The order of the low levels of Li₃He⁹⁺ (line with spacings R, 3R/2 and R, R = 1 bohr)

Two electrons move in the continuum around fixed nuclei: Li(1), Li(2), He and Li(3) lie on a line in that order, with spacings R, 3R/2 and R, where R = 1. In atomic units Ĥ = h₁ + h₂ + 1/r₁₂, with h = −∇²/2 − 3/r_Li(1) − 3/r_Li(2) − 2/r_He − 3/r_Li(3). Energies omit the nuclear repulsion, 6/1 + 9/1 + 6/1.5 + 6/2.5 + 9/2.5 + 9/3.5 ≈ 27.571. The point group is C∞v, of whose rotations about the z axis only multiples of 45° are used to sort the states. Levels are numbered 1¹Σ⁺, 2¹Σ⁺, … in each sector. How much of their order can be proved?

Bounds are rounded outwards (lower ones down, upper ones up). Gaps come from the printed numbers.

The states of h below −2.62 are counted by the eigenvalues above 1 of its Birman–Schwinger kernel. Expanding that in 2024 Sturmians, with a bound on the rest, shows that eigenvalue number 29 is at most 0.984, so there are only 28: 10×σ + 6×π + 2×δ + φ. Gaussian orbitals |i⟩ approximate those, and 2×σ + 2×π more allow for correlation. Bounds on their residuals prove h ≥ Σ eᵢ|i⟩⟨i| − 2.62(1 − P), where P projects on all 34. These are the main ones used below, with their radius about the centre of charge, their mean inverse distance from each kind of centre (which shows where they sit) and their e:

orbital | √⟨r²⟩ | ⟨1/r_Li(1)⟩ | ⟨1/r_Li(2)⟩ | ⟨1/r_He⟩ | ⟨1/r_Li(3)⟩ | e
1σ | 1.15 | 1.60 | 2.54 | 0.59 | 0.37 | −10.368
2σ | 1.62 | 0.40 | 0.50 | 1.48 | 2.38 | −8.941
3σ | 1.53 | 2.39 | 1.60 | 0.55 | 0.49 | −8.416
4σ | 1.35 | 0.51 | 0.79 | 1.83 | 1.50 | −7.040

Without repulsion a configuration has its bare energy, the sum of its e. A state with an electron outside P is only known to lie above −10.368 − 2.62 = −12.988, a ceiling on every bound from these orbitals. Bazley's projection restores part of the repulsion: by Cauchy–Schwarz, 1/r₁₂ is at least the operator that is (Q r₁₂ Q)⁻¹ on a set Q of configurations and 0 elsewhere, so that replacement lowers every level. Here Q holds all 1156 products, and the true Ĥ in the same space gives upper bounds (26 s). Each gap is relative to the level's distance below the one-electron ion at −10.355.

level | leading configuration (uncertified) | its bare energy | lower | upper | gap
1¹Σ⁺ | (1σ)² 93% | −10.368 − 10.368 = −20.736 | −19.347 | −19.199 | 1.7%
1³Σ⁺ | 1σ 2σ 98% | −10.368 − 8.941 = −19.309 | −18.885 | −18.864 | 0.25%
2¹Σ⁺ | 1σ 2σ 94% | −10.368 − 8.941 = −19.309 | −18.868 | −18.839 | 0.34%
2³Σ⁺ | 1σ 3σ 97% | −10.368 − 8.416 = −18.784 | −17.912 | −17.848 | 0.85%
3¹Σ⁺ | 1σ 3σ 73% | −10.368 − 8.416 = −18.784 | −17.389 | −17.212 | 2.6%
4¹Σ⁺ | 2σ 3σ 69% | −8.941 − 8.416 = −17.357 | −17.025 | −16.993 | 0.48%
3³Σ⁺ | 2σ 3σ 97% | −8.941 − 8.416 = −17.357 | −16.969 | −16.944 | 0.38%
4³Σ⁺ | 1σ 4σ 97% | −10.368 − 7.040 = −17.408 | −16.836 | −16.800 | 0.56%
5¹Σ⁺ | 1σ 4σ 70% | −10.368 − 7.040 = −17.408 | −16.711 | −16.582 | 2.1%

The same calculation puts every other level at −16.495 or above, so exactly 5·1 + 4·3 = 17 states lie lower, counting each level's spin and spatial degeneracy. The proved order is 1¹Σ⁺ < {1³Σ⁺, 2¹Σ⁺} < 2³Σ⁺ < 3¹Σ⁺ < 4¹Σ⁺ < 3³Σ⁺ < 4³Σ⁺ < 5¹Σ⁺, with overlapping enclosures in braces. Repulsion puts 3³Σ⁺ below 5¹Σ⁺, although 2σ 3σ starts 0.051 above 1σ 4σ.

Separate Temple–Lehmann bounds with correlated Gaussians narrow 1¹Σ⁺ to [−19.21577, −19.21231] and 1³Σ⁺ to [−18.86633, −18.86524].

Where one configuration makes up at least half of both a triplet and a singlet of the same symmetry, the best of these enclosures test Hund's rule. The means are those of the pure configuration in each spin:

configuration | levels | ⟨r₁₂⟩ | ⟨1/r₁₂⟩ | singlet − triplet | lower level
1σ 2σ | 1³Σ⁺, 2¹Σ⁺ | 2.49, 2.45 | 0.443, 0.478 | [−0.00276, 0.02733] | undecided
1σ 3σ | 2³Σ⁺, 3¹Σ⁺ | 1.27, 0.869 | 0.922, 1.75 | [0.459, 0.700] | triplet
2σ 3σ | 3³Σ⁺, 4¹Σ⁺ | 2.83, 2.53 | 0.398, 0.593 | [−0.081, −0.024] | singlet
1σ 4σ | 4³Σ⁺, 5¹Σ⁺ | 2.03, 2.01 | 0.588, 0.689 | [0.089, 0.254] | triplet